The order of the low levels of Li₂He⁶⁺ (isosceles triangle with apex angle 120°, R = 1 bohr)

Two electrons move in the continuum around fixed nuclei: Li(1) and He are each a distance R from Li(2), at an angle of 120°, where R = 1. In atomic units Ĥ = h₁ + h₂ + 1/r₁₂, with h = −∇²/2 − 3/r_Li(1) − 3/r_Li(2) − 2/r_He. Energies omit the nuclear repulsion, 6/1 + 9/1 + 6/1.732 ≈ 18.464. The point group is Cs, with Li(1) at (0.78, 0, 0), Li(2) at (−0.18, −0.28, 0) and He at (−0.90, 0.42, 0). Levels are numbered 1¹A′, 2¹A′, … in each sector. How much of their order can be proved?

Bounds are rounded outwards (lower ones down, upper ones up). Gaps come from the printed numbers.

The states of h below −2.72 are counted by the eigenvalues above 1 of its Birman–Schwinger kernel. Expanding that in 1518 Sturmians, with a bound on the rest, shows that eigenvalue number 13 is at most 0.969, so there are only 12: 9×a′ + 3×a″. Gaussian orbitals |i⟩ approximate those, and 2×a″ + 5×a′ more allow for correlation. Bounds on their residuals prove h ≥ Σ eᵢ|i⟩⟨i| − 2.72(1 − P), where P projects on all 19. These are the main ones used below, with their radius about the centre of charge, their mean inverse distance from each kind of centre (which shows where they sit) and their e:

orbital | √⟨r²⟩ | ⟨1/r_Li(1)⟩ | ⟨1/r_Li(2)⟩ | ⟨1/r_He⟩ | e
1a′ | 0.658 | 1.58 | 2.53 | 0.93 | −9.885
2a′ | 0.890 | 2.51 | 1.58 | 0.87 | −7.928
3a′ | 1.09 | 0.76 | 1.34 | 2.00 | −6.019
1a″ | 1.13 | 0.93 | 1.10 | 0.77 | −4.884
4a′ | 1.3 | 0.95 | 1.04 | 0.92 | −4.549

Without repulsion a configuration has its bare energy, the sum of its e. A state with an electron outside P is only known to lie above −9.885 − 2.72 = −12.605, a ceiling on every bound from these orbitals. Bazley's projection restores part of the repulsion: by Cauchy–Schwarz, 1/r₁₂ is at least the operator that is (Q r₁₂ Q)⁻¹ on a set Q of configurations and 0 elsewhere, so that replacement lowers every level. Here Q holds all 361 products, and the true Ĥ in the same space gives upper bounds (11 s). Each gap is relative to the level's distance below the one-electron ion at −9.882.

level | leading configuration (uncertified) | its bare energy | lower | upper | gap
1¹A′ | (1a′)² 96% | −9.885 − 9.885 = −19.770 | −18.348 | −18.245 | 1.2%
1³A′ | 1a′ 2a′ over 99% | −9.885 − 7.928 = −17.813 | −16.899 | −16.876 | 0.33%
2¹A′ | 1a′ 2a′ 94% | −9.885 − 7.928 = −17.813 | −16.314 | −16.163 | 2.4%
2³A′ | 1a′ 3a′ 99% | −9.885 − 6.019 = −15.904 | −15.068 | −15.030 | 0.74%
3¹A′ | 1a′ 3a′ 86% | −9.885 − 6.019 = −15.904 | −14.898 | −14.782 | 2.4%
4¹A′ | (2a′)² 85% | −7.928 − 7.928 = −15.856 | −14.545 | −14.386 | 3.5%
1³A″ | 1a′ 1a″ 99% | −9.885 − 4.884 = −14.769 | −13.905 | −13.869 | 0.90%
1¹A″ | 1a′ 1a″ 98% | −9.885 − 4.884 = −14.769 | −13.779 | −13.698 | 2.1%
3³A′ | 1a′ 4a′ 98% | −9.885 − 4.549 = −14.434 | −13.612 | −13.577 | 0.95%
5¹A′ | 1a′ 4a′ 95% | −9.885 − 4.549 = −14.434 | −13.498 | −13.413 | 2.4%
4³A′ | 2a′ 3a′ 97% | −7.928 − 6.019 = −13.947 | −13.208 | −13.175 | 1.0%

The same calculation puts every other level at −13.062 or above, so exactly 6·1 + 5·3 = 21 states lie lower, counting each level's spin and spatial degeneracy. The proved order is 1¹A′ < 1³A′ < 2¹A′ < 2³A′ < 3¹A′ < 4¹A′ < 1³A″ < 1¹A″ < 3³A′ < 5¹A′ < 4³A′.

Separate Temple–Lehmann bounds with correlated Gaussians narrow 1¹A′ to [−18.253267, −18.252997], 1³A′ to [−16.878202, −16.877960], 2¹A′ to [−16.1807, −16.1769], 3¹A′ to [−14.809, −14.796], 4¹A′ to [−14.418, −14.403] and 1³A″ to [−13.87801, −13.87657].

Where one configuration makes up at least half of both a triplet and a singlet of the same symmetry, the best of these enclosures test Hund's rule. The means are those of the pure configuration in each spin:

configuration | levels | ⟨r₁₂⟩ | ⟨1/r₁₂⟩ | singlet − triplet | lower level
1a′ 2a′ | 1³A′, 2¹A′ | 1.19, 0.772 | 0.948, 1.78 | [0.697260, 0.701302] | triplet
1a′ 3a′ | 2³A′, 3¹A′ | 1.30, 1.17 | 0.889, 1.19 | [0.221, 0.272] | triplet
1a′ 1a″ | 1³A″, 1¹A″ | 1.27, 1.13 | 0.922, 1.14 | [0.09757, 0.18001] | triplet
1a′ 4a′ | 3³A′, 5¹A′ | 1.34, 1.25 | 0.879, 1.07 | [0.079, 0.199] | triplet